A renormalized lower bound for a spin-½ chain with XX, XZ and ZX terms

Each site n ∈ ℤ has a spin ½, with Pauli matrices Xₙ, Yₙ, Zₙ, and

H = Σₙ [XₙXₙ₊₁ − 1.5 (XₙZₙ₊₁ + ZₙXₙ₊₁)].

Bound the ground-state energy per site, e, by consistent marginals that a matrix-product tensor compresses.

Bounds are rounded outwards (lower ones down, upper ones up). Gaps come from the printed numbers.

Turning every second spin by π about y makes the summand −XₙXₙ₊₁ + 1.5 (XₙZₙ₊₁ + ZₙXₙ₊₁), and all below is in that frame. Take the matrix-product state with A(↑) = [[20, 4], [−4, −3]] and A(↓) = [[−10, 7], [−7, 1]]. On the entries 11, 12, 22 of a symmetric M, its transfer map M → ΣAMAᵀ is [[500, 20, 65], [−10, −135, −5], [65, 10, 10]], with leading eigenvalue 508.13. Contracting with the left and right fixed points [[0.885, 0.015], [0.015, 0.115]] and [[0.885, −0.015], [−0.015, 0.115]] (shown rounded) gives ⟨XₙXₙ₊₁⟩ = 0.52955, ⟨XₙZₙ₊₁⟩ = −0.56397 and ⟨ZₙXₙ₊₁⟩ = −0.56397, so e ≤ −2.2214. Bond dimension χ = 32 gives e ≤ −2.22409. The best product state found has −2.08114, which puts the correlation energy at about 0.14295. Gaps to −2.22409, in brackets below, are fractions of that.

Minimizing the energy over density matrices of a window whose left and right marginals agree gives e ≥ −3.163 on 2 sites (657%), −2.346 on 3 (85%), −2.346 on 4 (85%), −2.256 on 5 (22%), −2.256 on 6 (22%) and −2.235 on 7 (7.6%), the last in 2 s.

Beyond six sites, keep only ω = (1⊗W⊗1)ρ(1⊗W⊗1)ᵀ, of side 4χ², where W sends the inner spins to the product of their matrices: ↑↑ → [[384, 68], [−68, −7]], ↑↓ → [[−228, 144], [61, −31]], ↓↑ → [[−228, −61], [−144, −31]], ↓↓ → [[51, −63], [63, −48]], and so on. If R and L multiply in one more spin's matrix on the right and on the left, the next length's ω′ ⪰ 0 has tr_right ω′ = (1⊗R)ω(1⊗R)ᵀ and tr_left ω′ = (L⊗1)ω(L⊗1)ᵀ. The true state meets all these conditions whatever the tensor, so each entry below is a lower bound on e. A column ends when it stalls, closes the gap or grows costly.

sites | side of ρ | the tensor above | a χ = 3 tensor with energy −2.22394 | a χ = 4 tensor with energy −2.22404
8 | 256 | −2.235 (7.6%), 0.2 s | −2.235 (7.6%), 0.6 s | −2.235 (7.6%), 4 s
12 | 4096 | −2.2310 (4.8%), 0.4 s | −2.2258 (1.2%), 2 s | −2.2256 (1.1%), 13 s
16 | 65536 | −2.2310 (4.8%), 0.5 s | −2.22482 (0.51%), 3 s | −2.22448 (0.27%), 26 s
24 | 2²⁴ | not run | −2.22472 (0.44%), 5 s | −2.22435 (0.18%), 59 s
32 | 2³² | not run | −2.22472 (0.44%), 8 s | not run

Compression leaves a gap of 0.00026 at best in this table, 42 times smaller than the 0.01091 of seven full sites. A random χ = 2 tensor gives −2.238 (9.7%) on 12 sites. Altogether −2.22435 ≤ e ≤ −2.22409. The lower bound comes from the table's entry for 24 sites and χ = 4, and the upper from the state with χ = 32, by separate certificates that are not printed.

uncertified mean, in the turned frame | optimum on 24 sites, χ = 4 | a trial state of large χ
XₙXₙ₊₁ | 0.5180 | 0.5190
XₙZₙ₊₁ | −0.5688 | −0.5684
ZₙXₙ₊₁ | −0.5688 | −0.5684